Effective mass along ∇x from the ground state's density, in a simple cubic lattice with space group P2₁3

In the infinite continuum, H = −∇² + (∇²√ρ)/√ρ has ground state √ρ, where

ρ = 1 + 0.8 C₁ + 0.3 C₂
C₁ = sin x sin y sin z
C₂ = cos 2x sin y cos z + cyclic

For small k along ∇x the lowest band is φ|k|². Bound φ = m/m*, which is also a mean-field condensate's superfluid fraction at this density. “+ cyclic” adds the two images, under x → y → z → x, of all the terms before it in its sum.

Bounds and percentage ranges are rounded outwards (lower limits down, upper ones up). Percentages come from the printed numbers.

For periodic u, the state √ρ exp(iκ(x + u)) has energy κ²J, where J = ⟨ρ|∇(x + u)|²⟩ is a mean over the cell. The best u is exact to order κ², so φ = min J. Subdividing the cell proves 0.08 ≤ ρ ≤ 1.92, so φ ≥ 0.08. By Cauchy–Schwarz, any conserved current also gives a lower bound. A uniform one gives φ ≥ 1/⟨1/ρ⟩ ≥ 0.83, and straight streamlines (Leggett) the mean of each line's harmonic mean, φ ≥ 0.86. At fixed x, ρ averages to 1, so no u(x) improves on φ ≤ 1.

Any u has a residual r = ∇·ρ∇(x + u), and correcting it would lower J by exactly ⟨r (−∇·ρ∇)⁻¹ r⟩. Replacing ρ there by its extremes puts the minimum between J − R/0.08 and J − R/1.92, where R = ⟨r (−∇²)⁻¹ r⟩. These 34 waves are needed, with −∇²f = tf:

wave | t | mean square
f₁ = cos x sin y sin z | 3 | 1/8
f₂ = sin 2x sin y cos z | 6 | 1/8
f₃ = sin x cos 2y sin z | 6 | 1/8
f₄ = cos x cos y cos 2z | 6 | 1/8
f₅ = sin y | 1 | 1/2
f₆ = sin 2x | 4 | 1/2
f₇ = cos 2x sin y | 5 | 1/4
f₈ = cos x sin 2z | 5 | 1/4
f₉ = sin y cos 2z | 5 | 1/4
f₁₀ = cos x sin 2y cos z | 6 | 1/8
f₁₁ = sin x sin y sin 2z | 6 | 1/8
f₁₂ = sin 2x cos 2y | 8 | 1/4
f₁₃ = sin 2x cos 2z | 8 | 1/4
f₁₄ = sin 2x sin 2y sin z | 9 | 1/8
f₁₅ = cos 2x sin y cos 2z | 9 | 1/8
f₁₆ = cos x cos 2y sin 2z | 9 | 1/8
f₁₇ = sin 3y | 9 | 1/2
f₁₈ = sin 2x cos 2y cos 2z | 12 | 1/8
f₁₉ = cos 3x sin 2z | 13 | 1/4
f₂₀ = cos 2x sin 3y | 13 | 1/4
f₂₁ = sin 3y cos 2z | 13 | 1/4
f₂₂ = cos 3x sin 2y cos z | 14 | 1/8
f₂₃ = sin 3x sin y sin 2z | 14 | 1/8
f₂₄ = sin x sin 3y sin 2z | 14 | 1/8
f₂₅ = cos x sin 2y cos 3z | 14 | 1/8
f₂₆ = sin 4x | 16 | 1/2
f₂₇ = cos 3x cos 2y sin 2z | 17 | 1/8
f₂₈ = cos 2x sin 3y cos 2z | 17 | 1/8
f₂₉ = sin 2x sin 2y sin 3z | 17 | 1/8
f₃₀ = sin 4x cos 2y | 20 | 1/4
f₃₁ = sin 4x cos 2z | 20 | 1/4
f₃₂ = sin 3x sin 3y sin 2z | 22 | 1/8
f₃₃ = cos 3x sin 2y cos 3z | 22 | 1/8
f₃₄ = sin 4x cos 2y cos 2z | 24 | 1/8

∇x·∇C₁ = f₁ and ∇x·∇C₂ = −2 f₂ − f₃ + f₄. So u = 0 has r = 0.8 f₁ − 0.6 f₂ − 0.3 f₃ + 0.3 f₄ and R = 0.8²×(1/8)/3 + 0.6²×(1/8)/6 + 0.3²×(1/8)/6 + 0.3²×(1/8)/6 ≈ 0.03792, giving 0.526 ≤ φ ≤ 0.981, which gains nothing from below. Next vary u in f₁ and f₂.

−∇·(C₁∇f₁) = (1/4) f₆ − (1/2) f₁₂ − (1/2) f₁₃ + (3/4) f₁₈
−∇·(C₂∇f₁) = (1/8) f₅ − (1/8) f₇ + (1/8) f₈ + (1/8) f₉ − (3/8) f₁₄ + (3/8) f₁₅ − (3/8) f₁₆ + (3/8) f₁₇ + (5/8) f₁₉ + (5/8) f₂₀ − (5/8) f₂₁ − (7/8) f₂₇ − (7/8) f₂₈ + (7/8) f₂₉
−∇·(C₁∇f₂) = (1/2) f₈ − (3/4) f₁₆ − f₁₉ + (5/4) f₂₇
−∇·(C₂∇f₂) = (3/8) f₁₀ − (3/8) f₁₁ − (7/8) f₂₂ − (7/8) f₂₃ + (7/8) f₂₄ + (7/8) f₂₅ + f₂₆ − (5/4) f₃₀ + (5/4) f₃₁ + (11/8) f₃₂ − (11/8) f₃₃ − (3/2) f₃₄

With coefficients c₁ and c₂, J = 1 − 0.2 c₁ + 0.15 c₂ + 0.375 c₁² + 0.75 c₂². Near its minimum, u = 0.27 f₁ − 0.1 f₂ has J ≈ 0.9658 and
r = −0.01 f₁ − 0.3 f₃ + 0.3 f₄ − 0.010125 f₅ − 0.054 f₆ + 0.010125 f₇ + 0.029875 f₈ − 0.010125 f₉ + 0.01125 f₁₀ − 0.01125 f₁₁ + 0.108 f₁₂ + 0.108 f₁₃ + 0.030375 f₁₄ − 0.030375 f₁₅ − 0.029625 f₁₆ − 0.030375 f₁₇ − 0.162 f₁₈ − 0.130625 f₁₉ − 0.050625 f₂₀ + 0.050625 f₂₁ − 0.02625 f₂₂ − 0.02625 f₂₃ + 0.02625 f₂₄ + 0.02625 f₂₅ + 0.03 f₂₆ + 0.170875 f₂₇ + 0.070875 f₂₈ − 0.070875 f₂₉ − 0.0375 f₃₀ + 0.0375 f₃₁ + 0.04125 f₃₂ − 0.04125 f₃₃ − 0.045 f₃₄.
Then R ≈ 0.00615 (its largest parts being 30% from f₃, 30% from f₄ and 5.9% from f₁₂), so 0.888 ≤ φ ≤ 0.963. The best u has the symmetry of ∇x·∇ρ, and all such waves up to a cutoff give:

symmetrized waves in u | J ≤ | φ ≥ | φ ≤ | width/(1 − φ) | time
20 with t ≤ 6 | 0.962 | 0.934 | 0.961 | 65% | 1 ms
45 with t ≤ 12 | 0.961 | 0.944 | 0.960 | 39% | 5 ms
109 with t ≤ 21 | 0.9589 | 0.9557 | 0.9588 | 7.5% | 2 ms
255 with t ≤ 38 | 0.95854 | 0.95803 | 0.95852 | 1.2% | 9 ms
376 with t ≤ 50 | 0.95849 | 0.95832 | 0.95848 | 0.39% | 16 ms

So 1.04331 ≤ m*/m ≤ 1.04350. The table's percentages take 1 − φ as 0.04152. Second order in ρ − 1 gives 1 − 0.03792, which is provably too high, by 8.6% to 9.1% of 1 − φ.

Changing the modulation gives:

ρ | second order | certified φ
1 + 0.4 C₁ + 0.15 C₂ | 0.9905 | [0.9903, 0.9904]
1 + 0.3 C₂ | 0.9888 | [0.9885, 0.9886]
1 + 0.8 C₁ | 0.9733 | [0.9716, 0.9717]